Blume–Capel model on the square-octagon lattice, with J₁, J₂, J₄, h and D

The infinite square-octagon lattice consists of the integer points (x, y) with exactly one coordinate divisible by 3, with metric R² = x² + y². Each site has a spin S = 0 or ±1, and H = Σ J SᵢSⱼ + Σ D Sᵢ² − Σ h Sᵢ, counting each pair once, with couplings labelled by symmetry class.

class | R² | example | pairs per site
1 | 1 | (1,0) to (2,0) | 1/2
2 | 2 | (1,0) to (0,1) | 1
4 | 5 | (2,0) to (0,1) | 2

Bound the ground-state energy per site, E₀, for (J₁, J₂, J₄, h, D) = (12, 5, 1, 15, 6), (4, −1, 1, 3, 1), (3, 1, 2, 12, 1) and (5, 2, 1, 9, 1).

With spatial averages M = ⟨S⟩, Q = ⟨S²⟩ and C = ⟨SᵢSⱼ⟩, the energy per site is E = (1/2)J₁C₁ + J₂C₂ + 2J₄C₄ − hM + DQ. An inequality that holds in every state of a small cluster can be averaged over all the cluster's symmetry images. That makes it a linear constraint on these moments in any configuration, periodic or not. Below, a, b, c, … are the values on a cluster's sites, in order, and brackets give the classes of their pairs. Each step adds a constraint that the last optimum violates, and minimizes E again. The steps were picked from a wider search, with the final certificate known.

For (12, 5, 1, 15, 6), E = −15M + 6Q + 6C₁ + 5C₂ + 2C₄. Term by term, E ≥ −28 at the moments (M, Q, C₁, C₂, C₄) = (1, 0, −1, −1, −1).
On the site a (1,0), the integer N = a has ⟨N⟩ = M and ⟨N²⟩ = Q, so N(N−1) ≥ 0 gives L₁ = −M + Q ≥ 0. It was −1 at the last optimum; now linear programming gives E ≥ −22 at (1, 1, −1, −1, −1).
On (1,0), (2,0) [in class 1], (a+b−1)(a+b−2) ≥ 0 gives L₂ = 1 − 3M + Q + C₁ ≥ 0. It was −2; now E ≥ −13 at (0, 0, −1, −1, −1).
On (1,0), (0,1) [in class 2], (a+b)(a+b−1) ≥ 0 gives L₃ = −M + Q + C₂ ≥ 0. It was −1; now E ≥ −31/3 at (1/3, 1, −1, −2/3, −1).
On the sites of L₂, (a+b)(a+b−1) ≥ 0 gives L₄ = −M + Q + C₁ ≥ 0. It was −1/3; now E ≥ −9 at (1/2, 1, −1/2, −1/2, −1).
On (2,0), (0,1) [in class 4], (a+b)(a+b−1) ≥ 0 gives L₅ = −M + Q + C₄ ≥ 0. It was −1/2; now E ≥ −8 at (1/2, 1, −1/2, −1/2, −1/2).
On the sites of L₂, −a − b + ab ≥ −1 in all 3² states, so L₆ = 1 − 2M + C₁ ≥ 0. It was −1/2; now E ≥ −7 at (0, 1, −1, −1, −1).
On the triangle a (1,0), b (2,0), c (0,1) [ab in class 1; ac in 2; bc in 4], −5a − 3b − 3c + 3a² + b² + c² + 4ab + 4ac + 2bc ≥ −2 in all 3³ states, so L₇ = 2 − 11M + 5Q + 4C₁ + 4C₂ + 2C₄ ≥ 0. It was −3; now E ≥ −4 at (0, 1, −1, −1, 1/2).
On the sites of L₇, −2a − b − c + 2a² + 2ab + 2ac + bc ≥ −1 in all 3³ states, so L₈ = 1 − 4M + 2Q + 2C₁ + 2C₂ + C₄ ≥ 0. It was −1/2; now E ≥ −15/4 at (1/4, 3/4, −1/2, −1/2, 1/2).
The certificate is E + 15/4 = L₃ + (1/4)L₄ + (7/4)L₆ + (3/4)L₇ + (1/2)L₈, in which no term is negative. From above, a search of periodic cells suggests S = −1 where 3x + y ≡ 1, 5 mod 6; S = 0 for 0; otherwise S = +1 (8-site cell). Per cell SᵢSⱼ sums to −2 over 4, −4 over 8 and 8 over 16 pairs, which matches the optimum, so E₀ = −15/4.
Relative to the ordering energy (a uniformly random configuration’s energy minus this one’s), 4 + 15/4 = 31/4, the gap went 313%, 235%, 119%, 85%, 68%, 55%, 42%, 3.2%, 0, and dropping one constraint reopens it to 3.2% (L₃), 3.2% (L₄), 8.1% (L₆), 9.7% (L₇) or 3.2% (L₈). For general couplings the multipliers are J₂ − 4J₄ on L₃, (J₁ − 2J₂ − 4J₄ − h + 3D)/4 on L₄, (J₁ + 2J₂ − 12J₄ + h − 3D)/4 on L₆, (4J₄ + h + D − J₁ − 2J₂)/4 on L₇ and (J₁ + 2J₂ − h − D)/2 on L₈. Varying h alone, the proof holds for 12 ≤ h ≤ 16. Below 12 the structure is beaten by S = −1 where 3x + y ≡ 0, 1, 5 mod 6; otherwise S = +1 (8-site cell), with moments (0, 1, −1, −1, 1). Above 16 it is beaten by S = +1 where 3x + y ≡ 0, 1, 5 mod 6; otherwise S = 0 (8-site cell), with moments (1/2, 1/2, 0, 0, 1/2).

For (4, −1, 1, 3, 1), E = −3M + Q + 2C₁ − C₂ + 2C₄. With L₁ to L₈, E ≥ −4 at (0, 1, −1, 1, −1).
The certificate is E + 4 = 2L₄ + L₅ + 2(1 − Q) + (1 − C₂) + (1 + C₄). Take S = −1 where x + y ≡ 0 mod 2; otherwise S = +1 (8-site cell). Per cell SᵢSⱼ sums to −4 over 4, 8 over 8 and −16 over 16 pairs, which matches the optimum, so E₀ = −4.
For general couplings the multipliers are J₁/2 on L₄, (2h − J₁)/2 on L₅, h − D on (1 − Q), −J₂ on (1 − C₂) and (J₁ + 4J₄ − 2h)/2 on (1 + C₄). Varying h alone, the proof holds for 2 ≤ h ≤ 4.

For (3, 1, 2, 12, 1), E = −12M + Q + (3/2)C₁ + C₂ + 4C₄. With L₁ to L₈, E ≥ −19/2 at (1, 1, 1, 0, 0).
On the sites of L₅, (a+b−1)(a+b−2) ≥ 0 gives L₉ = 1 − 3M + Q + C₄ ≥ 0. It was −1; now E ≥ −57/8 at (1/2, 1, 0, −1/8, −1/2).
On the sites of L₅, −a − b + ab ≥ −1 in all 3² states, so L₁₀ = 1 − 2M + C₄ ≥ 0. It was −1/2; now E ≥ −11/2 at (1, 1, 1, 0, 1).
On the sites of L₃, (a+b−1)(a+b−2) ≥ 0 gives L₁₁ = 1 − 3M + Q + C₂ ≥ 0. It was −1; now E ≥ −141/26 at (7/13, 1, 1/13, −5/13, 1/13).
On a (1,0), b (2,0), c (0,1), d (3,1), e (0,2), f (3,2), g (1,3), k (2,3), add these lines, whose means follow the arrows:
  −7(a + b + c + d + e + f + g + k) → −56M
  a² + b² + c² + d² + e² + f² + g² + k² → 8Q
  2(ab + ce + df + gk) → 8C₁
  2(ac + bd + eg + fk) → 8C₂
  2(ad + ae + bc + bf + cg + dk + ek + fg) → 16C₄
Over 3⁸ states the least sum is −20, so L₁₂ = 5 − 14M + 2Q + 2C₁ + 2C₂ + 4C₄ ≥ 0. It was −11/13; now E ≥ −5 at (3/4, 3/4, 1/2, 1/2, 1/2).
The certificate is E + 5 = (1/2)L₆ + 2L₁₀ + (1/2)L₁₂. Take S = −1 where y ≡ 1 mod 3; otherwise S = +1 (4-site cell). Per cell SᵢSⱼ sums to 0 over 2, 0 over 4 and 0 over 8 pairs, and the moments are (1/2, 1, 0, 0, 0), so E₀ = −5.
Relative to the ordering energy, 2/3 + 5 = 17/3, the gap went 79%, 38%, 8.8%, 7.5%, 0, and dropping one constraint reopens it to 4.4% (L₆), 18% (L₁₀) or 7.5% (L₁₂). In this structure (0,1) and its periodic copies can each change at no cost, and no two share a term, so the residual entropy is at least (1/4) ln 2 per site.

For (5, 2, 1, 9, 1), E = −9M + Q + (5/2)C₁ + 2C₂ + 2C₄. With L₁ to L₁₂, E ≥ −73/18 at (1/3, 1, −1/3, −7/18, −2/9).
On the sites of L₃, −a − b + ab ≥ −1 in all 3² states, so L₁₃ = 1 − 2M + C₂ ≥ 0. It was −1/18; now E ≥ −89/22 at (7/22, 1, −4/11, −4/11, −3/11).
On a (1,0), b (2,0), c (0,1), d (3,1), e (0,2), f (1,3), add:
  −2(d + f) − 3(a + b + c + e) → −16M
  a² + b² + c² + d² + e² + f² → 6Q
  2(ab + ce) → 4C₁
  2(bd + ef) + ac → 5C₂
  2(ad + cf) + ae + bc → 6C₄
  be − df → 0, in a further class 5, with R² = 8
Over 3⁶ states the least sum is −3, so L₁₄ = 3 − 16M + 6Q + 4C₁ + 5C₂ + 6C₄ ≥ 0. It was −1; now E ≥ −83/22 at (9/22, 1, −2/11, −2/11, −3/22).
On the sites of L₁₄, add:
  −(d + f) − 2(a + b + c + e) → −10M
  ab + ce → 2C₁
  ac + bd + ef → 3C₂
  ad + ae + bc + cf → 4C₄
  be − df → 0, in class 5
Over 3⁶ states the least sum is −5, so L₁₅ = 5 − 10M + 2C₁ + 3C₂ + 4C₄ ≥ 0. It was −6/11; now E ≥ −73/20 at (9/20, 17/20, −1/10, −1/10, 0).
On the sites of L₁₂, add:
  −5(a + b + c + d + e + f + g + k) → −40M
  a² + b² + c² + d² + e² + f² + g² + k² → 8Q
  2(ab + ce + df + gk) → 8C₁
  2(ac + bd + eg + fk) → 8C₂
  2(ad + ae + bc + bf + cg + dk + ek + fg) → 16C₄
Over 3⁸ states the least sum is −12, so L₁₆ = 3 − 10M + 2Q + 2C₁ + 2C₂ + 4C₄ ≥ 0. It was −1/5; now E ≥ −29/8 at (3/8, 7/8, −1/4, −1/4, 0).
The certificate is E + 29/8 = (11/8)L₆ + (9/16)L₁₃ + (1/8)L₁₄ + (3/16)L₁₅ + (1/8)L₁₆. Take S = 0 where 2x + 3y ≡ 1 mod 6; S = −1 for 3; otherwise S = +1 (8-site cell). Per cell SᵢSⱼ sums to −1 over 4, −2 over 8 and 0 over 16 pairs, which matches the optimum, so E₀ = −29/8.
Relative to the ordering energy, 2/3 + 29/8 = 103/24, the gap went 10%, 9.8%, 3.4%, 0.58%, 0, and dropping one constraint reopens it to 15% (L₆), 4.4% (L₁₃), 0.58% (L₁₄), 1.7% (L₁₅) or 0.58% (L₁₆). The simpler choice of S = −1 where y ≡ 1 mod 3; otherwise S = +1 (4-site cell) has moments (1/2, 1, 0, 0, 0), so the certificate's nonzero term is L₁₄ = 1, and it lies (1/8)·1 = 1/8 above the lower bound.

The searches whose results were kept took 0.6 s.